An electron in a layer with image forces and a magnetic field: hypervirial bounds

In effective atomic units, H = −½ d²/dz² − 0.25/z + ½(z − 1.5)² acts in the 1D continuum region 0 < z < 3, with ψ = 0 on both walls. The 1/z term is the attraction to an image charge. A magnetic field B = 1 lies in the plane of the walls, and the momentum along them centres its parabola at z = 1.5. Use moments of the density to locate E, the lowest level, and its force on the wall at z = R = 3, meaning −∂E/∂R at fixed potential.

Bounds, including intermediate ones, are rounded outwards (lower ones down, upper ones up), and the e at which the search starts is rounded down. Gaps come from the printed numbers.

With z = 3x and e = 18E, u = ψ obeys −u″ + Qu = eu, where Q = −(3/2)/x + 81/4 − 81x + 81x². Let ∫u² dx = 1 and w = u′(1)². For g(0) = 0, the commutator with g∂ + ∂g gives ⟨Dg⟩ = g(1)w, where Dg = ½g‴ + 2(e − Q)g′ − Q′g. So
  g = x: w = 2e + (3/2)⟨1/x⟩ − 81/2 + 243⟨x⟩ − 324⟨x²⟩
  g = x²: w = 4e⟨x⟩ + 9/2 − 81⟨x⟩ + 405⟨x²⟩ − 486⟨x³⟩
  g = x³: w = 6e⟨x²⟩ + 3 + (15/2)⟨x⟩ − (243/2)⟨x²⟩ + 567⟨x³⟩ − 648⟨x⁴⟩
  g = x⁴: w = 8e⟨x³⟩ + 12⟨x⟩ + (21/2)⟨x²⟩ − 162⟨x³⟩ + 729⟨x⁴⟩ − 810⟨x⁵⟩
  g = x⁵: w = 10e⟨x⁴⟩ + 30⟨x²⟩ + (27/2)⟨x³⟩ − (405/2)⟨x⁴⟩ + 891⟨x⁵⟩ − 972⟨x⁶⟩
  g = x⁶: w = 12e⟨x⁵⟩ + 60⟨x³⟩ + (33/2)⟨x⁴⟩ − 243⟨x⁵⟩ + 1053⟨x⁶⟩ − 1134⟨x⁷⟩
  g = x⁷: w = 14e⟨x⁶⟩ + 105⟨x⁴⟩ + (39/2)⟨x⁵⟩ − (567/2)⟨x⁶⟩ + 1215⟨x⁷⟩ − 1296⟨x⁸⟩
If Dg > 0 inside and g(1) ≤ 0, the two sides have opposite signs, so no level has that e. Dg is linear in e, so checking two energies excludes all between. The windows below are placed knowing the levels, from local-energy bounds.

The terms 1.125 − 1.5z + ½z² are at least 0. Removing the wall at z = 3 lowers every level, to the Coulomb level n = 1, so E ≥ −0.25²/(2·1²) = −0.03125. The search therefore starts at e = −1.

g = 4x − 21x² + 26x³ − 10x⁴ has g(1) = −1 and
  x·Dg = e(8x − 84x² + 156x³ − 80x⁴) + 6 − (357/2)x + 2748x² − 13065x³ + 26568x⁴ − 24138x⁵ + 8100x⁶.
At e = −1 that is 6 − (373/2)x + 2832x² − 13221x³ + 26648x⁴ − 24138x⁵ + 8100x⁶, which stays above 2.2 on 0 < x < 1, coming closest near x = 0.05.
At e = 1 that is 6 − (341/2)x + 2664x² − 12909x³ + 26488x⁴ − 24138x⁵ + 8100x⁶, which stays above 0.32 on 0 < x < 1, coming closest near x = 0.47.
This excludes −1 ≤ e ≤ 1.

g = 6x − 29x² + 110x³ − 347x⁴ + 579x⁵ − 455x⁶ + 136x⁷ has g(1) = 0 and
  x·Dg = e(12x − 116x² + 660x³ − 2776x⁴ + 5790x⁵ − 5460x⁶ + 1904x⁷) + 9 − (87/2)x + 468x² − (26655/2)x³ + (226389/2)x⁴ − 434718x⁵ + 910176x⁶ − 1080459x⁷ + 681210x⁸ − 176256x⁹.
At e = 1 that is 9 − (63/2)x + 352x² − (25335/2)x³ + (220837/2)x⁴ − 428928x⁵ + 904716x⁶ − 1078555x⁷ + 681210x⁸ − 176256x⁹, which stays above 0.54 on 0 < x < 1, coming closest near x = 0.19.
At e = 7 that is 9 + (81/2)x − 344x² − (17415/2)x³ + (187525/2)x⁴ − 394188x⁵ + 871956x⁶ − 1067131x⁷ + 681210x⁸ − 176256x⁹, which stays above 0.07 on 0 < x < 1, coming closest near x = 0.42.
This excludes 1 ≤ e ≤ 7.

g = x − 40x² + 33x³ + 403x⁴ − 996x⁵ + 843x⁶ − 244x⁷ has g(1) = 0 and
  x·Dg = e(2x − 160x² + 198x³ + 3224x⁴ − 9960x⁵ + 10116x⁶ − 3416x⁷) + 3/2 − (243/2)x + (17133/2)x² − 46182x³ + 9999x⁴ + (924765/2)x⁵ − 1423473x⁶ + 1924965x⁷ − 1252422x⁸ + 316224x⁹.
At e = 18 that is 3/2 − (171/2)x + (11373/2)x² − 42618x³ + 68031x⁴ + (566205/2)x⁵ − 1241385x⁶ + 1863477x⁷ − 1252422x⁸ + 316224x⁹, which stays above 1.1 on 0 < x < 1, coming closest near x = 0.008.
At e = 21 that is 3/2 − (159/2)x + (10413/2)x² − 42024x³ + 77703x⁴ + (506445/2)x⁵ − 1211037x⁶ + 1853229x⁷ − 1252422x⁸ + 316224x⁹, which stays above 0.38 on 0 < x < 1, coming closest near x = 0.27.
This excludes 18 ≤ e ≤ 21.

Local-energy bounds show that the lowest level is the only one between e = 7 and 18, with the next Δ ≈ 31.7 higher. For each degree of g, linear programs extend chains of excluded windows inwards from those two values until the steps become small, each aimed part of the way to the known level and checked exactly. On what is left, any g with g(1) = 1 puts w between the extremes of Dg.
degree | new windows | e ≥ | e ≤ | gap/Δ | w ≥ | w ≤ | seconds
4 | 0 | 7 | 18 | 0.35 | 0 | 29 | 0.06
6 | 0 | 7 | 18 | 0.35 | 5 | 27 | 0.09
8 | 8 | 7.7 | 13.1 | 0.17 | 11.6 | 19.2 | 0.3
10 | 12 | 8.5 | 9.7 | 0.038 | 12.4 | 14.5 | 0.4
12 | 12 | 8.66 | 9.28 | 0.020 | 12.5 | 13.7 | 0.5
14 | 13 | 8.70 | 9.10 | 0.013 | 12.64 | 13.37 | 0.6
16 | 11 | 8.70 | 8.97 | 0.0085 | 12.65 | 13.14 | 0.6
The best of these give 0.483 ≤ E ≤ 0.499, and the force w/(2R³) = w/54 lies between 0.2342 and 0.2434.

The eigenfunction has e ≈ 8.71, ⟨1/x⟩ ≈ 2.533, ⟨x⟩ ≈ 0.4815 and ⟨x²⟩ ≈ 0.2625 (uncertified), so the first relation reads w ≈ 17.42 + 3.80 − 40.50 + 117.00 − 85.05 ≈ 12.7.